Temple's bound for H₅⁴⁺ as a piece of the triangular lattice

Nuclei 1–5, each of charge 1, are fixed in the xy plane at (0,1), (1,0), (2,1), (3,0) and (4,1), with x in units of 2 and y in units of 2√3. An electron in ℝ³, at distances r₁, …, r₅ from them, has H = −½Δ − 1/r₁ − … − 1/r₅ in atomic units. We enclose its ground energy E from a trial function's mean ⟨H⟩ and variance σ².

Bounds are rounded outwards (lower ones down, upper ones up), and gaps come from the printed numbers. Each basis's ⟨H⟩ and Eckart's numerator are rounded up, and ρ and Eckart's denominator down.

The point group C₂v makes the sites within {1,5} and {2,4} equivalent. The distances, which the sums use unrounded, are
site | to 1 | to 2 | to 3 | to 4 | to 5 | others' charge/distance, summed | ⟨H⟩ in its 1s orbital
1 | 0 | 4 | 4 | 6.93 | 8 | 0.769 | −1.27
2 | 4 | 0 | 4 | 4 | 6.93 | 0.894 | −1.39
3 | 4 | 4 | 0 | 4 | 4 | 1.00 | −1.50

The ground state has no node, so the group leaves it unchanged, and all trial functions below are invariant too. If ρ is at most the next level of that symmetry, then ⟨(H−E)(H−ρ)⟩ ≥ 0, so E ≥ ⟨H⟩ − σ²/(ρ − ⟨H⟩) once ⟨H⟩ < ρ. Birman–Schwinger with N Sturmian shells on each of the 5 sites and a bounded tail certifies these floors under the first three such levels:
N | lowest | second | third | time
2 | −2.73 | −2.73 | −2.73 | 30 ms
4 | −1.73 | −1.66 | −1.65 | 40 ms
6 | −1.60 | −1.46 | −1.38 | 80 ms
8 | −1.58 | −1.42 | −1.30 | 0.2 s
12 | −1.57 | −1.40 | −1.27 | 1.9 s
14 | −1.562 | −1.394 | −1.261 | 4.6 s
So take ρ = −1.4.

As a first trial function u, add up
2e^(−0.4rᵢ²) + e^(−2.5rᵢ²) for i = 1,5;
4e^(−0.4rᵢ²) + 3e^(−2.5rᵢ²) for i = 2,4;
2e^(−0.08r₃²) + 10e^(−0.4r₃²) + 8e^(−2.5r₃²).
With T = −½Δ and V = T − H, normalized u has ⟨T⟩ = 0.423, ⟨V⟩ = 1.940, ‖Tu‖² = 0.743, 2⟨Tu,Vu⟩ = 2.777 and ⟨V²⟩ = 4.585. So ⟨H⟩ is in [−1.517, −1.516] and σ² = ‖Hu‖² − ⟨H⟩² ≈ 0.743 − 2.777 + 4.585 − 2.301, from unrounded integrals, is at most 0.250, which gives E ≥ −1.517 − 0.250/0.116 ≥ −3.68.

Now give each site Gaussians with exponents 0.02×2.5ʲ, j = 0–31 for s, 1–10 for p, 1–6 for d and 2–4 for f, and keep their combinations of that symmetry; the interval integrals take 14 s. Temple uses the Ritz vector, and Lehmann's bound is Temple's maximized over the basis, which grows in j or in angular momentum, whichever gives the smaller σ². The split is the percentage of σ² within 0.12 of a site, from 0.12 to 1.2, and beyond 1.2 (uncertified).
basis | size | ⟨H⟩ | σ² ≤ | split | Temple | Lehmann | its gap/(−E)
s, j≤3 | 12 | −1.488 | 0.239 | 33/52/15 | −4.21 | −3.95 | 158%
s, j≤6 | 21 | −1.535 | 0.190 | 78/14/8 | −2.95 | −2.68 | 73%
s, j≤10 | 33 | −1.536 | 0.0520 | 67/6/27 | −1.92 | −1.90 | 23%
s, j≤15 | 48 | −1.536 | 0.0207 | 18/14/68 | −1.69 | −1.68 | 9.2%
sp, j≤15 | 98 | −1.5574 | 0.00623 | 56/10/34 | −1.597 | −1.592 | 2.2%
sp, j≤20 | 113 | −1.5574 | 0.00338 | 18/19/63 | −1.579 | −1.573 | 1.0%
spd, j≤20 | 161 | −1.55862 | 0.000609 | 64/10/26 | −1.5625 | −1.5618 | 0.20%
spd, j≤25 | 176 | −1.55862 | 0.000294 | 24/22/54 | −1.5605 | −1.5599 | 0.082%
spdf, j≤25 | 206 | −1.558669 | 7.57×10⁻⁵ | 56/15/29 | −1.55915 | −1.55902 | 0.023%
spdf, j≤31 | 224 | −1.558669 | 4.45×10⁻⁵ | 25/26/49 | −1.55895 | −1.55882 | 0.0097%
In the last row Temple's bound is 4.45×10⁻⁵/0.159 ≈ 0.00028 under ⟨H⟩, and beats the Sturmian floor −1.562.

Raising the top exponent from 4.9 to 191 divides σ² by 3.7 and lifts Temple's bound by 1.0, while the unrounded ⟨H⟩ moves by 0.001. A missing cusp costs variance in proportion to (charge × ψ)² at the site. The best ψ has |ψ| = 0.072 at {1,5}, |ψ| = 0.19 at {2,4} and |ψ| = 0.42 at {3}, which, counting every site, predicts shares of 4%, 28% and 68%; within 0.12 of the sites, the row s, j≤6 has 4%, 24% and 72%.

Leaving out some of the 224 functions moves the two unrounded bounds as follows:
left out | ⟨H⟩ rises by | Lehmann falls by
j>10 | 6.5×10⁻⁶ | 0.18
exponents up to 0.05 | 2.4×10⁻⁶ | 2.6×10⁻⁵
p | 0.0016 | 0.021
d | 0.0012 | 0.011
f | 4.6×10⁻⁵ | 0.00081
those on {1,5} | 0.0032 | 0.0095
those on {2,4} | 0.019 | 0.011
those on {3} | 0.047 | 0.029

The second level's floor from N = 4, −1.66, is under E itself and can't serve as ρ. With ρ = −1.46 from N = 6, Temple's last gap would be 0.00045 in place of 0.00028. Lehmann's method with two levels under ρ = −1.27 gives E ≥ −1.55876. Its floor for the second level of this symmetry, with the second Ritz value, puts that level in [−1.38796, −1.38782], which is [0.17070, 0.17094] above E. By Eckart's inequality, at most (⟨H⟩ − E)/(ρ − E) ≤ 9.1×10⁻⁵/0.158 ≤ 0.00058 of the last Ritz vector's squared norm lies outside the true state. Altogether −1.55876 ≤ E ≤ −1.558669.